Certified correlations of the spin-½ Heisenberg comb with two-spin teeth

Each cell n ∈ ℤ has spins aₙ, bₙ and cₙ of length ½ (ħ = 1), and

H = Σₙ [aₙ·aₙ₊₁ + aₙ·bₙ + bₙ·cₙ].

Bound the mean of O = cₙ·aₙ₊₁, averaged over n, in every ground state, and then other correlations.

Bounds, including those on probabilities, are rounded outwards (lower ones down, upper ones up). Widths and probabilities come from the printed bounds.

The spectrum of O runs from −0.75 to 0.25. A matrix-product state of bond dimension χ = 48 has energy at most U = −1.3148 per cell. A ground state of H is a trial state for H + tΣₙO, so if that operator's energy is at least L(t), then t⟨O⟩ ≥ L(t) − U.

For t = 2, that operator is the sum of the translates of

K = a₁·a₂ + a₂·b₂ + b₁·c₁ + 2 c₁·a₂.

The sectors of K begin at −2.198 for total spin ½, −1.698 for 3/2 and 1.25 for 5/2. The lowest is a root of 64λ³ + 144λ² − 4λ − 25. So ⟨O⟩ ≥ (−2.198 + 1.3148)/2 ≥ −0.442.

For t = −2, take

K = a₁·a₂ + a₁·b₁ + b₁·c₁ − 2 c₁·a₂.

For total spin 0, with a₁ + b₁ of length 0 or 1, the matrix is [[3/4, √3/2], [√3/2, −5/4]]. The sectors of K begin at −(1 + 2√7)/4 ≈ −1.573 for total spin 0, −1.331 for 1 and 0.25 for 2. So ⟨O⟩ ≤ (−1.573 + 1.3148)/(−2) ≤ 0.130.

Averaged over translations, any state's density matrix on the consecutive sites a₁, b₁, c₁, a₂, b₂, c₂, a₃, b₃, c₃, a₄, b₄ (written a₁…b₄) has equal marginals on its first and last eight spins. Minimizing the energy over all such matrices, at round values of t picked with hindsight from the optimization below, gives:

t | L(t) | ⟨O⟩
−1 | −1.298 | ≤ −0.016
−0.5 | −1.304 | ≤ −0.021
−0.2 | −1.3288 | ≤ 0.070
0.2 | −1.3900 | ≥ −0.376
0.5 | −1.457 | ≥ −0.285
1 | −1.607 | ≥ −0.293

With t optimized for each side, and shown rounded, the interval closes as follows. Each row rests on separate certificates, which are not printed. Widths are fractions of the operator's spectral range.

best cluster tried of each length, by L(0) | L(0) | best t (lower, upper) | ⟨O⟩ | width | time
a₁…a₂ | −1.617 | 2.01, −2.02 | −0.630 to 0.130 | 76% | 0.03 s
a₁…b₂ | −1.576 | 1.85, −2.1 | −0.441 to 0.124 | 57% | 0.04 s
a₁…c₂ | −1.576 | 1.85, −2.1 | −0.441 to 0.124 | 57% | 0.05 s
a₁…a₃ | −1.377 | 0.76, −0.79 | −0.321 to 0.005 | 33% | 0.07 s
a₁…b₃ | −1.373 | 0.747, −0.77 | −0.317 to −0.004 | 31% | 0.1 s
a₁…c₃ | −1.357 | 0.639, −0.63 | −0.293 to −0.022 | 27% | 0.2 s
c₁…c₄ | −1.356 | 0.629, −0.63 | −0.291 to −0.023 | 27% | 0.5 s
a₁…b₄ | −1.356 | 0.646, −0.6558 | −0.280 to −0.027 | 25% | 2 s

Without any U, a₁…b₄ allows −0.75 to 0.25; with U = −0.74999 (χ = 1), −0.618 to 0.245; with U = −1.161 (χ = 2), −0.427 to 0.113; with U = −1.3 (χ = 4), −0.301 to −0.006.

The same method bounds other means. The last two columns, from the density matrix that gives L(0) and from the trial state, are uncertified.

operator | spectral range | proved on a₁…b₄ | width | at L(0) | trial state
aₙ·aₙ₊₁ | 1 | −0.490 to −0.331 | 16% | −0.433 | −0.382
aₙ·bₙ | 1 | −0.402 to −0.083 | 32% | −0.237 | −0.269
bₙ·cₙ | 1 | −0.742 to −0.564 | 18% | −0.686 | −0.664
cₙ·aₙ₊₁ | 1 | −0.280 to −0.027 | 25% | −0.153 | −0.145
aₙ·cₙ | 1 | 0.075 to 0.237 | 16% | 0.175 | 0.189
bₙ·aₙ₊₁ | 1 | 0.022 to 0.197 | 18% | 0.124 | 0.121
cₙ·bₙ₊₁ | 1 | −0.073 to 0.170 | 24% | 0.064 | 0.064
bₙ·bₙ₊₁ | 1 | −0.187 to 0.068 | 26% | −0.053 | −0.055
cₙ·cₙ₊₁ | 1 | −0.245 to 0.063 | 31% | −0.083 | −0.082

These averages over n have consequences. The spins aₙ and aₙ₊₁ are entangled for at least some n, as −0.331 < −0.25, the limit for separable states, and form a singlet with mean probability 58.1 to 74.0%. The spins bₙ and cₙ are entangled for at least some n, as −0.564 < −0.25, and form a singlet with mean probability 81.4 to 99.2%. The signs of ⟨cₙ·bₙ₊₁⟩, ⟨bₙ·bₙ₊₁⟩ and ⟨cₙ·cₙ₊₁⟩ stay open.